Anticommutation bounds for the XY model on a 10-site fragment of the triangular lattice

With Pauli matrices X, Y, Z on 10 sites, H is the sum of
4XᵢXⱼ − YᵢYⱼ on i–j = 1–2, 1–5, 2–3, 2–5, 2–6, 3–4, 3–6, 3–7, 4–7, 5–6, 5–8, 6–7, 6–8, 6–9, 7–9, 8–9, 8–10, 9–10
Bound its lowest eigenvalue E₀.

Bounds, including those on the stars' eigenvalues, are rounded outwards (lower ones down, upper ones up). Percentages come from the printed bounds.

The 36 terms alone give E₀ ≥ −18×4 − 18×1 = −90. If strings P anticommute in pairs, (Σ cP)² = Σ c². Split H into such groups, and add up their minima:
  4X₁X₂ − Y₂Y₅ ≥ −√17
  −Y₁Y₂ + 4X₁X₅ ≥ −√17
  −Y₁Y₅ + 4X₅X₆ ≥ −√17
  4X₂X₃ − Y₃Y₄ ≥ −√17
  −Y₂Y₃ + 4X₂X₅ ≥ −√17
  4X₂X₆ − Y₆Y₈ ≥ −√17
  −Y₂Y₆ + 4X₆X₉ ≥ −√17
  4X₃X₄ − Y₃Y₇ ≥ −√17
  4X₃X₆ − Y₅Y₆ ≥ −√17
  −Y₃Y₆ + 4X₃X₇ ≥ −√17
  4X₄X₇ − Y₆Y₇ ≥ −√17
  −Y₄Y₇ + 4X₆X₇ ≥ −√17
  4X₅X₈ − Y₈Y₉ ≥ −√17
  −Y₅Y₈ + 4X₈X₉ ≥ −√17
  4X₆X₈ − Y₈Y₁₀ ≥ −√17
  −Y₆Y₉ + 4X₇X₉ ≥ −√17
  −Y₇Y₉ + 4X₉X₁₀ ≥ −√17
  4X₈X₁₀ − Y₉Y₁₀ ≥ −√17
So E₀ ≥ −18×√17 ≥ −74.216.

Or split H into stars, each with half of each of one site's bonds. Their lowest eigenvalues are at least −4.124 for {1,4,10}, −8.085 for {2,3,5,7,8,9} and −12.076 for {6}, so E₀ ≥ −72.958.

From above, take a stabilizer state with Y₁Y₅ = Y₂Y₃ = Y₉Y₁₀ = +1 and X₁X₅ = X₂X₃ = X₄X₇ = X₆X₇ = X₆X₈ = X₉X₁₀ = −1. The other 27 terms average 0, as each anticommutes with one of these (X₁X₂ with Y₁Y₅, Y₁Y₂ with X₁X₅, X₂X₅ with Y₁Y₅, Y₂Y₅ with X₁X₅, X₂X₆ with Y₂Y₃, Y₂Y₆ with X₂X₃, X₃X₄ with Y₂Y₃, Y₃Y₄ with X₂X₃, …). So E₀ ≤ −6×4 − 3×1 = −27.

Diagonalization certifies −32.63849 ≤ E₀ ≤ −32.63848. Relative to that upper bound, the groups are 127% off, the stars 124% and the stabilizer state 17%. A moment bound minimizes ⟨H⟩ requiring only ⟨O†O⟩ ≥ 0, for O in the span of 1 and:
  the 30 single Paulis (30 moments after symmetry): E₀ ≥ −54.001, 65% off
  the 36 terms, knowing only which anticommute (Lovász): E₀ ≥ −74.216, 127% off
  the terms, with their true products (90 moments): E₀ ≥ −35.648, 9.2% off
  + all strings on a site or bond (372 moments, 0.2 s): E₀ ≥ −34.338, 5.2% off
  + products of touching terms (798 moments, 2 s): E₀ ≥ −32.752, 0.35% off
  + products of any two terms (2291 moments, 140 s): E₀ ≥ −32.6385, <0.001% off

Uncertified means of each type of term:
term | Lovász | last relaxation | a ground state
XX | −0.970 | −0.302 | −0.302
YY | 0.243 | 0.606 | 0.606